A quadrilateral in the magnetic field B = 2.5

The vertices are (0, 0), (6, 3), (7, 4) and (6, 6). Bound the lowest eigenvalue λ₁ of the continuum (−i∇ − A)², with curl A = B and hard walls.

Bounds, including that on |A|, are rounded outwards (lower ones down, upper ones up). Percentages come from the printed bounds.

The flux is 2.5×10.5/2π = 4.18 quanta. Take A = B(0.3x − 0.6y + 0.7, 0.4x − 0.3y − 0.7).

corner | A/B | squared
(0, 0) | (0.7, −0.7) | 0.98
(6, 3) | (0.7, 0.8) | 1.13
(7, 4) | (0.4, 0.9) | 0.97
(6, 6) | (−1.1, −0.1) | 1.22

So |A| ≤ 1.11B, and by the triangle inequality no √λₙ moves faster than 1.11 per unit of B. If the bound so carried for level n exceeds Ritz value n − 1, Lehmann–Goerisch restores tight lower bounds below n. Each step thus spends at least one level. At B = 0, where Lehmann–Goerisch starts the chain from Liu's bound on a higher level, 3.1405 ≤ λ₁ ≤ 3.1407. Each row carries one bound to the next field, checks it against the Ritz value below it, and encloses λ₁ there.

at the old B | new B | carried bound | Ritz | λ₁
λ₂₉ ≥ 45.14 | 0.02 | (√45.14 − 0.0222)² ≥ 44.84 | λ₂₈ ≤ 43.91 | 3.140 to 3.141
λ₂₇ ≥ 42.43 | 0.04 | (√42.43 − 0.0222)² ≥ 42.14 | λ₂₆ ≤ 40.44 | 3.140 to 3.141
λ₂₅ ≥ 39.77 | 0.06 | (√39.77 − 0.0222)² ≥ 39.49 | λ₂₄ ≤ 38.57 | 3.140 to 3.141
λ₂₄ ≥ 38.14 | 0.08 | (√38.14 − 0.0222)² ≥ 37.86 | λ₂₃ ≤ 37.34 | 3.141 to 3.142
λ₂₃ ≥ 36.77 | 0.1 | (√36.77 − 0.0222)² ≥ 36.50 | λ₂₂ ≤ 35.88 | 3.141 to 3.142
λ₂₁ ≥ 34.90 | 0.14 | (√34.90 − 0.0444)² ≥ 34.37 | λ₂₀ ≤ 33.56 | 3.142 to 3.143
λ₂₀ ≥ 33.31 | 0.24 | (√33.31 − 0.111)² ≥ 32.04 | λ₁₉ ≤ 31.29 | 3.146 to 3.147
λ₁₉ ≥ 31.05 | 0.26 | (√31.05 − 0.0222)² ≥ 30.80 | λ₁₈ ≤ 30.24 | 3.147 to 3.148
λ₁₈ ≥ 30.01 | 0.34 | (√30.01 − 0.0888)² ≥ 29.04 | λ₁₇ ≤ 28.76 | 3.152 to 3.153
λ₁₇ ≥ 28.53 | 0.46 | (√28.53 − 0.1332)² ≥ 27.12 | λ₁₆ ≤ 26.78 | 3.161 to 3.162
λ₁₆ ≥ 26.64 | 0.5 | (√26.64 − 0.0444)² ≥ 26.18 | λ₁₅ ≤ 25.79 | 3.165 to 3.166
λ₁₅ ≥ 25.67 | 0.6 | (√25.67 − 0.111)² ≥ 24.55 | λ₁₄ ≤ 24.24 | 3.176 to 3.177
λ₁₄ ≥ 24.11 | 0.74 | (√24.11 − 0.1554)² ≥ 22.60 | λ₁₃ ≤ 22.49 | 3.195 to 3.196
λ₁₃ ≥ 22.29 | 0.76 | (√22.29 − 0.0222)² ≥ 22.08 | λ₁₂ ≤ 21.73 | 3.198 to 3.199
λ₁₂ ≥ 21.61 | 0.86 | (√21.61 − 0.111)² ≥ 20.59 | λ₁₁ ≤ 20.42 | 3.214 to 3.215
λ₁₁ ≥ 20.34 | 1.02 | (√20.34 − 0.1776)² ≥ 18.76 | λ₁₀ ≤ 18.55 | 3.244 to 3.245
λ₁₀ ≥ 18.51 | 1.18 | (√18.51 − 0.1776)² ≥ 17.01 | λ₉ ≤ 16.93 | 3.279 to 3.280
λ₉ ≥ 16.85 | 1.36 | (√16.85 − 0.1998)² ≥ 15.24 | λ₈ ≤ 15.07 | 3.324 to 3.325
λ₈ ≥ 15.04 | 1.48 | (√15.04 − 0.1332)² ≥ 14.02 | λ₇ ≤ 13.81 | 3.358 to 3.359
λ₇ ≥ 13.79 | 1.72 | (√13.79 − 0.2664)² ≥ 11.88 | λ₆ ≤ 11.78 | 3.433 to 3.434
λ₆ ≥ 11.76 | 1.8 | (√11.76 − 0.0888)² ≥ 11.15 | λ₅ ≤ 11.09 | 3.461 to 3.462
λ₅ ≥ 11.06 | 2.08 | (√11.06 − 0.3108)² ≥ 9.089 | λ₄ ≤ 8.990 | 3.566 to 3.567
λ₄ ≥ 8.982 | 2.4 | (√8.982 − 0.3552)² ≥ 6.979 | λ₃ ≤ 6.924 | 3.703 to 3.705
λ₃ ≥ 6.918 | 2.5 | (√6.918 − 0.111)² ≥ 6.346 | λ₂ ≤ 5.208 | 3.75043 to 3.75050

After 24 steps with 776 quintic functions (8.1 s), 3.75043 ≤ λ₁ ≤ 3.75050, a width of 0.011% of the magnetic shift, which is about 3.75050 − 3.1405 = 0.61. Also 5.207 ≤ λ₂ ≤ 5.208. The Landau bound λ₁ ≥ B reaches 67% of λ₁, and the diamagnetic bound, which is the field-free 3.1405, reaches 84%. Uncertified, the field-free state has the position covariance C ≈ [0.3468, 0.1767; 0.1767, 0.2800], so its shift B² det C/tr C ≈ 0.657 in the best linear gauge is 1.08 times the true one.